Proving the ground-state spin of a square of two-orbital ions with nine electrons as Hund's coupling varies

The cluster has eight orbitals and nine electrons, with model parameters in eV:
- ions A, C and D: orbitals a and b at ε = 0, with a raised by 0.3; U = 2, J = 0.3
- ion B: orbitals a and b at ε = 0, with a raised by 0.3; U = 2, J = 0.3
Each atom has Σ εᵢnᵢ + U Σ nᵢ↑nᵢ↓, plus Kanamori's (U − 5J/2)nᵢnⱼ − 2J Sᵢ·Sⱼ + J(c†ᵢ↑c†ᵢ↓cⱼ↓cⱼ↑ + h.c.) for each pair of its orbitals. The hopping −t Σσ (c†ᵢσ cⱼσ + h.c.) has t = 0.6 for A(a)–B(a), B(a)–C(a), C(a)–D(a) and A(a)–D(a).

Let H(λ) be this Hamiltonian with J multiplied by λ. E(S) is the finite model's lowest energy with nine electrons and total spin S. Which spin is lowest at each point of 0.2 ≤ λ ≤ 1?

Lower bounds are rounded down, intervals where the spin is proved are rounded inwards, and those that contain a crossing outwards. Percentages come from the printed intervals.

Values on a grid prove nothing in between, but each E is a minimum of functions linear in λ, and so is concave. It therefore lies above the chord through any two lower bounds, between their points, and below the straight line ⟨H(λ)⟩ of any one trial state, whose slope is that state's energy of the J terms per unit λ. The lower bounds below come from verified Cholesky factorizations (the numbers of multiplets are 2352 for S = 1/2 and 1344 for S = 3/2; 26 s in all), and the lines from the lowest state at each point, rounded upwards.

λ | E(1/2) ≥ | line above E(1/2) | E(3/2) ≥ | line above E(3/2) | other spins ≥
0.2 | 10.4103 | 10.8668 − 2.2817λ | 10.4342 | 11.0325 − 2.991λ | 10.7871
0.25 | 10.2954 | 10.8739 − 2.3133λ | 10.2842 | 11.0366 − 3.0092λ | 10.6029
0.5 | 9.5903 | 11.0824 − 2.984λ | 9.5209 | 11.0689 − 3.0957λ | 9.6731
0.633 | 9.1086 | 11.5831 − 3.9089λ | 9.1063 | 11.0931 − 3.1384λ | 9.1727
0.65 | 9.0422 | 11.5854 − 3.9125λ | 9.0529 | 11.0965 − 3.1437λ | 9.1084
0.7 | 8.8463 | 11.5922 − 3.9225λ | 8.8706 | 11.5871 − 3.8804λ | 8.9191
0.8 | 8.4531 | 11.6064 − 3.9415λ | 8.4816 | 11.6021 − 3.9004λ | 8.5388
1 | 7.6613 | 11.6366 − 3.9751λ | 7.6978 | 11.6349 − 3.937λ | 7.7720

The lines above E(3/2) from λ = 0.25 and 0.5 meet at λ ≈ 0.37341, at a height of 9.9129. The nearest rival chord, under E(1/2), is at 9.9473 there and clears both ends too, so S = 3/2 on that whole interval. Between λ = 0.2 and 0.25, the chord under E(3/2) minus the line 10.8668 − 2.2817λ above E(1/2) goes from 0.02374 to −0.012175, which gives S = 1/2 from 0.2 up to 0.233. Between λ = 0.25 and 0.2, the chord under E(1/2) minus the line 11.0366 − 3.0092λ above E(3/2) goes from 0.0111 to −0.02446, which gives S = 3/2 from 0.25 down to 0.2344. The points were chosen one at a time, each near the middle of a long stretch that was still open. Using every interval's chords and the lines from its two ends, they decide this much:

point added | proved | share of the range left open
0.2 and 1 | S = 1/2 on (0.2, 0.22) and (0.935, 1) | 89%
0.5 | S = 1/2 on (0.2, 0.231) and (0.89, 1); S = 3/2 on (0.294, 0.59) | 45%
0.8 | S = 1/2 on (0.2, 0.231) and (0.741, 1); S = 3/2 on (0.294, 0.599) | 26%
0.7 | S = 1/2 on (0.2, 0.231) and (0.665, 1); S = 3/2 on (0.294, 0.61) | 15%
0.25 | S = 1/2 on (0.2, 0.233) and (0.665, 1); S = 3/2 on (0.235, 0.61) | 7.1%
0.65 | S = 1/2 on (0.2, 0.2334) and (0.6366, 1); S = 3/2 on (0.2344, 0.6286) | 1.1%
0.633 | S = 1/2 on (0.2, 0.2334) and (0.6363, 1); S = 3/2 on (0.2344, 0.6357) | 0.20%

The doublet and the quartet cross somewhere in 0.2334 ≤ λ ≤ 0.2344. At λ = 0.25 their lines' slopes are −2.3133 and −3.0092, so raising λ favours the quartet. The quartet and the doublet cross somewhere in 0.6357 ≤ λ ≤ 0.6363. At λ = 0.633 their lines' slopes are −3.1384 and −3.9089, so raising λ favours the doublet.